The saturation field of a spin-(½, 1, ½) Heisenberg strip with three sites and two octagons per cell

Each cell n ∈ ℤ has spins aₙ, bₙ and cₙ of lengths ½, 1 and ½ (ħ = 1), and

H = H₀ − h Sᶻ_total, with H₀ = Σₙ [aₙ·bₙ + bₙ·cₙ₊₁ + aₙ·cₙ + cₙ·aₙ₊₂].

Bracket h_sat, the least h at which the polarized state is a ground state.

Upper bounds are rounded up.

The polarized state has ⟨H₀⟩ = 2 × 1/2 + 2 × 1/4 = 1.5 per cell. A magnon (one spin lowered by a step) of momentum k costs an eigenvalue of h + T, where the Hermitian matrix T has

T_aa = −2, T_bb = −1, T_cc = −2, T_ab = 0.5√2, T_ac = 0.5 (1 + e^(−2ik)), T_bc = 0.5√2 e^(ik).

With u = cos k, det(h + T) = h³ − 5h² − u²h + 7h + 2u³ + u² − u − 2. This is h(h − 3)(h − 2) at k = 0 and (h − 1)(h² − 4h + 2) at k = π. Over all k, the largest root in h occurs at k = π. Below it a magnon lowers the energy, so h_sat ≥ h₁ = 2 + √2 ≈ 3.41421.

For each spin let ν = s − Sᶻ and β = S⁺/√(2s). Then, summing the quadratic form over sites, H = const + β†(h + T)β + V, with

V = Σₙ [ν(aₙ)ν(bₙ) + ν(bₙ)ν(cₙ₊₁) + ν(aₙ)ν(cₙ) + ν(cₙ)ν(aₙ₊₂) + (h − 1) ν(bₙ)(ν(bₙ) − 1)/2].

Every part is nonnegative at h₁, so h_sat = h₁ exactly.

For comparison, H is the sum of the translates of

K = a₂·b₂ + b₁·c₂ + a₂·c₂ + c₁·a₃ − h[(1/2) (aᶻ₂ + aᶻ₃ + bᶻ₁ + bᶻ₂ + cᶻ₁ + cᶻ₂)],

whose polarized state lies below all its states with 1, 2, 3 and 4 magnons beyond h ≈ 4.562, 3.313, 2.875 and 2.207 respectively (no larger number needs more than the highest of these), so h_sat ≤ 4.562. Adding to K the best terms that cancel between translates gives 3.41422.

With coupling g on cₙ·aₙ₊₂, the cluster b₁…c₃ confirms each h₁ as h_sat to 0.00001:

g | h₁ | reached at
−1 | (7 + 4√7)/7 ≈ 2.5119 | k ≈ 0.623π
0.25 | (13 + √89)/8 ≈ 2.8042 | k = π
0.5 | 3 | k = π
1.5 | (9 + √41)/4 ≈ 3.8508 | k = π
2 | (5 + √13)/2 ≈ 4.3028 | k = π
3 | 3 + √5 ≈ 5.2361 | k = π